An infinite chain with unequal bonds of SnGe, with a cell of 10.9 bohr and model ions

The chain runs along x with period a = 10.9 bohr, and each cell holds Sn at (0, 0, 0) and Ge at (0.4, 0, 0), given as (x/a, y, z) with y and z in bohr. The atoms are clamped model ions, with Z = 4, r_c = 1.1 for Sn, and Z = 4, r_c = 0.95 for Ge. They repel as point charges, and attract an electron by −Z[erf(2r/r_c + 2) + erf(2r/r_c − 2)]/2r. Electrons, N = 8 per cell, move in all of three-dimensional space with kinetic energy p²/2 and repulsion 1/r (atomic units). Bound the ground-state energy per cell, e, in the limit of long periodic supercells. Then do the same for a second geometry (zigzag chain), with N = 8. That chain runs along x with period a = 8.2 bohr, and each cell holds Sn at (0, 1.25, 0) and Ge at (1/2, −1.25, 0), given as (x/a, y, z) with y and z in bohr.

Bounds are rounded outwards (lower ones down, upper ones up). Gaps, percentages and bounds on energy differences come from the printed numbers.

From below. Replace the repulsion by erf(r/s)/r with s = 2.1, which is smaller and has a positive Fourier transform. Its energy then lies above its tangent at any reference charge (Onsager). Neutralize each ion by Gaussian clouds ∝ exp(−r²/w²), with the charges Sn 2.2 (w = 2.2) + 1.8 (w = 2.4); Ge 2.3 (w = 2) + 1.7 (w = 1.9). The electrons become independent, and a cloud of charge q adds q erf(r/√(w² + s²))/r to its ion's potential, which makes it short-ranged:

r | 0.6 | 1 | 3 | 4 | 6
Sn | 0.77 | −0.19 | −0.23 | −0.069 | −0.0043
Ge | 0.56 | −0.73 | −0.19 | −0.049 | −0.0021

The constants per cell are −N/(s√π) = −2.149 for the electrons' self-energy, −4.937 for the clouds', and 0.371 from the leftover repulsions Σqq′ erfc(d/√(w² + w′² + s²))/d between sites at distance d. They come from these pairs, at unrounded d:

pair | d | number per cell | energy
Sn–Ge | 4.360 | 1 | 0.342
Sn–Ge | 6.540 | 1 | 0.029
others | – | – | 0.0001

Neumann walls can only lower the levels, so cut space at a centred tube of cross-section 12 × 12. Outside it the potential exceeds −0.0064, so nothing there lies below the Fermi level, −0.119. Each screened ion's potential is negative from the walls on, so adding its mirror images lowers the potential inside and makes it periodic. Those bands are certified with 3780 cosine and plane waves, where a Schur complement for the others costs 0.0011, and on 13 k-points, where concavity in k costs 0.0020. With both allowances they sum to at least −2.062, and the occupied ones, with all but the farthest waves' part of that complement, are:

band | parity | near k = 0 | sampled range | electrons | energy
1 | even in y, even in z | −0.481 | −0.481 to −0.478 | 2 | −0.959
2 | even in y, even in z | −0.265 | −0.302 to −0.265 | 2 | −0.570
3 | even in y, even in z | −0.173 | −0.173 to −0.077 | 1.23 | −0.186
4 | even in y, odd in z | −0.127 | −0.127 to −0.116 | 1.39 | −0.172
5 | odd in y, even in z | −0.127 | −0.127 to −0.116 | 1.38 | −0.172
The energies total −2.059. Concavity, the farthest waves and rounding take off another 0.003.

From above. Take Bloch orbitals that vanish on the walls (3241 waves, periodic parts frozen around each of 5 k-points). Confining the electric field to the tube can only raise its energy (Thomson), which bounds the electrostatics by an Ewald sum over mirror images, whose cores only repel. The freezing damps exchange at separation r by no more than a factor 1 − (r/30)², and what lies beyond is negative and dropped.

trial state | kinetic | ions and Hartree ≤ | exchange ≤ | e ≤ | time
unpolarized | 2.309 | −7.645 | −1.676 | −7.01 | 2 s

The lower bound depends on the clouds as follows, each with its own s. The sums list the three constants in the order above, and gaps are relative to the trial state's exchange energy.

clouds | s | constants + bands | e ≥ | gap to −7.01, over 1.676 | time
points (w = 0) | 3 | −1.505 − 6.018 + 0.151 − 2.134 | −9.51 | 149% | 5 s
Sn 4 (w = 2.3); Ge 4 (w = 1.9) | 2.1 | −2.149 − 4.979 + 0.362 − 2.011 | −8.78 | 106% | 5 s
Sn 2.2 (w = 2.2) + 1.8 (w = 2.4); Ge 2.3 (w = 2) + 1.7 (w = 1.9) | 2.1 | −2.149 − 4.937 + 0.371 − 2.062 | −8.78 | 106% | 5 s

At fixed clouds, s trades two losses, measured here in the best trial state: the dropped repulsion erfc(r/s)/r, mirror images included, and the energy of the density's fluctuations about its mean.

s | dropped repulsion | fluctuations | constants + bands | e ≥
0.95 | 0.156 | 3.21 | −4.751 − 5.760 + 0.196 − 0.461 | −10.78
1.5 | 0.390 | 1.62 | −3.009 − 5.397 + 0.261 − 1.004 | −9.15
2.1 | 0.747 | 0.920 | −2.149 − 4.937 + 0.371 − 2.062 | −8.78
2.6 | 1.10 | 0.629 | −1.736 − 4.550 + 0.495 − 3.130 | −8.93
3.2 | 1.56 | 0.430 | −1.410 − 4.116 + 0.678 − 4.470 | −9.32

The walls can also be moved in. The spreads are the electrons' uncertified rms y and z.

tube | potential outside ≥ | e ≥ (Neumann) | spread | e ≤ (Dirichlet) | spread
7 × 7 | −0.23 | −9.29 | some at the floor | −6.45 | 1.26, 1.26
10 × 10 | −0.030 | −8.82 | 1.60, 1.60 | −6.95 | 1.51, 1.51
12 × 12 | −0.0064 | −8.78 | 1.56, 1.56 | −7.01 | 1.58, 1.58

So −8.78 ≤ e ≤ −7.01, a gap of 0.221 per electron. Per cell it is 106% of the trial exchange energy and 25% of the upper bound's size. Narrowing the tube to 7 × 7 costs 0.51 below and 0.56 above, and there the proved floor outside, which is not sharp, limits the Fermi level. At s = 2.1 the two losses make up 42.2% and 52.0% of the gap, and the band sum's allowances 0.2%, which leaves 5.6% for the rest.

The second chain. With s = 2.1 and the clouds Sn 2.2 (w = 2.2) + 1.8 (w = 2.3); Ge 2.3 (w = 1.9) + 1.7 (w = 2), the pair terms include 0.412 from 2 Sn–Ge at 4.802, 0.005 from 1 Sn–Sn at 8.200 and 0.002 from 1 Ge–Ge at 8.200. In a tube of 14 × 12, the floor outside is −0.0059 and the bands fill to −0.104:

band | parity | near k = 0 | sampled range | electrons | energy
1 | even in z | −0.481 | −0.481 to −0.444 | 2 | −0.930
2 | even in z | −0.253 | −0.366 to −0.253 | 2 | −0.624
3 | even in z | −0.196 | −0.196 to −0.140 | 2 | −0.345
4 | odd in z | −0.138 | −0.138 to −0.084 | 1.56 | −0.194
5 | even in z | −0.081 | −0.117 to −0.062 | 0.44 | −0.050
The energies total −2.143. Concavity, the farthest waves and rounding take off another 0.003.

trial state | kinetic | ions and Hartree ≤ | exchange ≤ | e ≤ | time
unpolarized | 2.368 | −7.712 | −1.755 | −7.09 | 3 s

clouds | s | constants + bands | e ≥ | gap to −7.09, over 1.755 | time
points (w = 0) | 2.9 | −1.556 − 6.226 + 0.128 − 1.975 | −9.63 | 145% | 9 s
Sn 4 (w = 2.3); Ge 4 (w = 1.9) | 2.1 | −2.149 − 4.979 + 0.424 − 2.156 | −8.86 | 101% | 9 s
Sn 2.2 (w = 2.2) + 1.8 (w = 2.3); Ge 2.3 (w = 1.9) + 1.7 (w = 2) | 2.1 | −2.149 − 4.982 + 0.419 − 2.146 | −8.86 | 101% | 9 s

s | dropped repulsion | fluctuations | constants + bands | e ≥
0.95 | 0.168 | 3.14 | −4.751 − 5.830 + 0.197 − 0.442 | −10.83
1.5 | 0.421 | 1.56 | −3.009 − 5.455 + 0.277 − 0.996 | −9.19
2.1 | 0.815 | 0.873 | −2.149 − 4.982 + 0.419 − 2.146 | −8.86
2.6 | 1.21 | 0.589 | −1.736 − 4.586 + 0.582 − 3.307 | −9.05
3.2 | 1.75 | 0.396 | −1.410 − 4.143 + 0.830 − 4.796 | −9.52

tube | potential outside ≥ | e ≥ (Neumann) | spread | e ≤ (Dirichlet) | spread
9 × 7 | −0.22 | −9.27 | some at the floor | −6.64 | 1.76, 1.27
12 × 10 | −0.028 | −8.89 | 1.89, 1.57 | −7.05 | 1.93, 1.47
14 × 12 | −0.0059 | −8.86 | 1.86, 1.56 | −7.09 | 1.97, 1.53

So −8.86 ≤ e ≤ −7.09, a gap of 0.221 per electron. Per formula unit, the second energy minus the first lies between −1.85 and 1.69, though the upper bounds alone differ by −0.08.